Anticommuting sets for the Ising model in a tilted field on an infinite chain

Each site has a spin ½ with Pauli matrices X, Y, Z, and a string is a product of these. H is the sum of h over all shifts of the site numbers. Enclose the ground-state energy per site, e₀, for
  (a) h = 3Z₁Z₂ − 5X₁ − 2Z₁
  (b) h = Z₁Z₂ − 2X₁ − Z₁
  (c) h = 3Z₁Z₂ − 5X₁ − Z₁

Bounds are rounded outwards (lower ones down, upper ones up). Percentages come from the rounded numbers as printed.

(a) Giving each term its own lowest eigenvalue, e₀ ≥ −10. After averaging the state over shifts, a string and its shifts have the same mean. These terms anticommute:
  Z₁Z₂ with X₁, X₂
  X₁ with Z₁
A sum Σ aP of mutually anticommuting strings squares to Σ a², so it is at least −√(Σ a²). Splitting the terms into such groups,
  −5X₁ + 3Z₁Z₂ ≥ −√(25 + 9) = −√34
  −2Z₁ ≥ −2
and e₀ ≥ −2 − √34 ≥ −7.8310.

Putting a = ⟨P⟩ gives Σ⟨P⟩² ≤ 1 on any such set. These inequalities can be added with weights, even where the sets overlap. The weighted sets
  2 × {X₁, Z₁}
  3 × {Z₁Z₂, X₁}
add up to 3⟨Z₁Z₂⟩² + 5⟨X₁⟩² + 2⟨Z₁⟩² ≤ 5. By Cauchy–Schwarz, with each squared coupling divided by its coefficient in that sum,
  ⟨h⟩² ≤ 5·(9/3 + 25/5 + 4/2) = 50,
so e₀ ≥ −5√2 ≥ −7.0711.

For an upper bound, start from the state with X₁ = X₂ = 1, repeated every two sites. With c = cos θ and s = sin θ, U = exp(iθG/2) has U†PU = cP + i·sPG if P anticommutes with G. Apply U, with all its repeats, in turn for
  G = Z₂Y₃, c₁ = 24/25, s₁ = −7/25
  G = Y₁Z₂, c₂ = 24/25, s₂ = −7/25
  G = Y₂, c₃ = 24/25, s₃ = 7/25
Only products of the fixed strings have nonzero means in the starting state, so ⟨Z₁Z₂⟩ = c₁s₂c₃ = −4032/15625, ⟨X₁⟩ = c₁c₂ = 576/625, ⟨Z₁⟩ = 0, ⟨Z₂Z₃⟩ = s₁c₂c₃ = −4032/15625, ⟨X₂⟩ = c₁c₂c₃ = 13824/15625, ⟨Z₂⟩ = c₁c₂s₃ = 4032/15625. The terms of h and of its shift by 1 give e₀ ≤ [3·(−4032/15625) − 5·(576/625) + 3·(−4032/15625) − 5·(13824/15625) − 2·(4032/15625)]/2 ≤ −5.5480.

Hence −7.0711 ≤ e₀ ≤ −5.5480, a gap of 27% of the trial energy's depth below the spectrum's mean (at 0). A ring of 12 sites gives −5.603 (uncertified).

(b) Term by term, e₀ ≥ −4. Grouping the terms,
  −2X₁ − Z₁ ≥ −√(4 + 1) = −√5
  Z₁Z₂ ≥ −1
and e₀ ≥ −1 − √5 ≥ −3.2361.

The weighted sets
  1 × {X₁, Z₁}
  1 × {Z₁Z₂, X₁}
add up to ⟨Z₁Z₂⟩² + 2⟨X₁⟩² + ⟨Z₁⟩² ≤ 2. By Cauchy–Schwarz,
  ⟨h⟩² ≤ 2·(1 + 4/2 + 1) = 8,
so e₀ ≥ −2√2 ≥ −2.8285.

For an upper bound, start from the state with X₁ = X₂ = 1, repeated every two sites. Apply U, with all its repeats, in turn for
  G = Y₂, c₁ = 15/17, s₁ = 8/17
  G = Y₂Z₃, c₂ = 40/41, s₂ = −9/41
  G = Z₁Y₂, c₃ = 40/41, s₃ = −9/41
Then ⟨Z₁Z₂⟩ = c₁c₂s₃ = −5400/28577, ⟨X₁⟩ = c₂c₃ = 1600/1681, ⟨Z₁⟩ = 0, ⟨Z₂Z₃⟩ = c₁s₂c₃ = −5400/28577, ⟨X₂⟩ = c₁c₂c₃ = 24000/28577, ⟨Z₂⟩ = s₁c₂c₃ = 12800/28577. The terms of h and of its shift by 1 give e₀ ≤ [−5400/28577 − 2·(1600/1681) − 5400/28577 − 2·(24000/28577) − 12800/28577]/2 ≤ −2.2045.

Hence −2.8285 ≤ e₀ ≤ −2.2045, a gap of 28% of the trial energy's depth below the spectrum's mean (at 0). A ring of 12 sites gives −2.231.

(c) Term by term, e₀ ≥ −9. Grouping the terms,
  −5X₁ + 3Z₁Z₂ ≥ −√(25 + 9) = −√34
  −Z₁ ≥ −1
and e₀ ≥ −1 − √34 ≥ −6.8310.

The weighted sets
  1 × {X₁, Z₁}
  3 × {Z₁Z₂, X₁}
add up to 3⟨Z₁Z₂⟩² + 4⟨X₁⟩² + ⟨Z₁⟩² ≤ 4. By Cauchy–Schwarz,
  ⟨h⟩² ≤ 4·(9/3 + 25/4 + 1) = 41,
so e₀ ≥ −√41 ≥ −6.4032.

For an upper bound, start from the state with X₁ = X₂ = 1, repeated every two sites. Apply U, with all its repeats, in turn for
  G = Z₂Y₃, c₁ = 24/25, s₁ = −7/25
  G = Y₁Z₂, c₂ = 24/25, s₂ = −7/25
Then ⟨Z₁Z₂⟩ = c₁s₂ = −168/625, ⟨X₁⟩ = ⟨X₂⟩ = c₁c₂ = 576/625, ⟨Z₁⟩ = ⟨Z₂⟩ = 0, ⟨Z₂Z₃⟩ = s₁c₂ = −168/625. The terms of h and of its shift by 1 give e₀ ≤ [3·(−168/625) − 5·(576/625) + 3·(−168/625) − 5·(576/625)]/2 = −5.4144.

Hence −6.4032 ≤ e₀ ≤ −5.4144, a gap of 18% of the trial energy's depth below the spectrum's mean (at 0). A ring of 12 sites gives −5.496.